13 repelling beads joined by 15 springs

Classical beads a to m move in a plane. Each of the springs ab, bc, bi, bm, cd, ce, de, dj, ef, fg, fh, fi, ij, jk, jl has the energy r²/2, and each of the 78 pairs of beads adds −ln r, r being their distance. Springs can cross. Enclose the lowest energy E₀.

Bounds are rounded outwards (lower ones down, upper ones up), the best c down, and energies in other dimensions up. Unless stated otherwise, gaps come from the printed bounds, and shares of the gap are rounded so that they add up.

For any w > 0, −ln r ≥ m(w) − wr²/2 with m = (1 + ln w)/2, and equality at w = 1/r². Giving each pair a weight w leaves Σ m(w) plus a quadratic form in the positions, with the matrix Ω = L − L(w), where L is the springs' graph Laplacian and L(w) that of the weights. So Ω ⪰ 0 proves E₀ ≥ Σ m(w).

Equal weights. The degrees are 1, 4, 3, 3, 3, 4, 1, 1, 3, 4, 1, 1, 1, and det(λ − L) = λ(λ − 1)⁴(λ² − 8λ + 13)(λ³ − 9λ² + 21λ − 7)². Its lowest nonzero root, 0.39832, must cover the eigenvalue 13w of L(w), so w = 0.03064 and E₀ ≥ −96.94.

Paths. There are 15, 27, 24, 12 pairs at graph distances D = 1, 2, 3, 4. Try w = c/D². By Cauchy–Schwarz a pair's r² is at most D times the sum of r² along a shortest path, so it loads each spring there by c/D, shared equally among such paths. The loads, divided by c, are
bi fi ij: 1 + 5/2 + 8/3 + 8/4 = 8.1667
ab bm fg fh jk jl: 1 + 3/2 + 4/3 + 4/4 = 4.8333
bc dj ef: 1 + 5/2 + 4/3 = 4.8333
cd ce de: 1 + 2/2 + 4/3 = 3.3333
Loads up to 1 keep Ω ⪰ 0, so c ≈ 0.1224. The unrounded c gives m ≈ −0.5500, −1.2432, −1.6486, −1.9363 and E₀ ≥ −104.62. Testing Ω directly allows c = 0.2121, for −83.20.

Free weights. E is convex in the Gram matrix of the beads, so its minimum in 12 dimensions is easy to find, and its unrounded distances give the best w, here rounded down.
pairs | D | r | w | m | r in 2D
ab bm fg fh jk jl | 1 | 2.104 | 0.225 | −0.2458 | 2.10
bc dj ef | 1 | 2.237 | 0.199 | −0.3072 | 1.93
bi fi ij | 1 | 2.989 | 0.111 | −0.5991 | 3.08
cd ce de | 1 | 1.792 | 0.311 | −0.0840 | 2.00
ac cm dk dl eg eh | 2 | 4.119 | 0.0589 | −0.9160 | 3.91
ai gi hi ik il im | 2 | 4.900 | 0.0416 | −1.0898 | 5.04
am gh kl | 2 | 1.978 | 0.255 | −0.1832 | 1.90
bd be cf cj df ej | 2 | 3.760 | 0.0707 | −0.8247 | 3.79
bf bj fj | 2 | 5.100 | 0.0384 | −1.1298 | 5.34
ci di ei | 2 | 1.972 | 0.257 | −0.1793 | 1.15
ad ae cg ch ck cl dg dh dm ek el em | 3 | 5.642 | 0.0314 | −1.2305 | 5.53–5.86
af aj bg bh bk bl fk fl fm gj hj jm | 3 | 6.836 | 0.0213 | −1.4245 | 6.72–7.43
ag ah ak al gk gl gm hk hl hm km lm | 4 | 8.412 | 0.0141 | −1.6308 | 7.63–9.53
Ω has the diagonal 0.258, 2.937, 1.537, 1.537, 1.537, 2.937, 0.258, 0.258, 1.646, 2.937, 0.258, 0.258, 0.258, and exact elimination finds only the positive pivots 0.258, 0.606, 0.881, 1.17, 0.232, 1.31, 0.004, 0.003, 0.01, 0.04, 0.002, 0.0008. So E₀ ≥ −77.34. Weights of 14 digits (0.02 s) give −77.25, and with the best of 150 descents in 2D,
−77.25 ≤ E₀ ≤ −76.32.

Relative to the spring energy, which the virial theorem fixes at 39, the gap is 53% with equal weights, 73% with paths, 18% with the best c and 2.4% with free weights. The relaxed optimum spans 6 dimensions (numerically), with Σx² = 83.4, 83.4, 4.38, 1.96, 1.96, 1.96 along its principal axes. The trial has Σx² = 92.5, 92.5. Of the gap, from unrounded values, 2.4% is the quadratic form Ω, and the tangents lose 97.6%, led by the rows of ci (67.4%), ag (9.3%) and bc (6.6%). The best energies found in 1D (−59.91) and in 3D (−77.20) obey the same bound.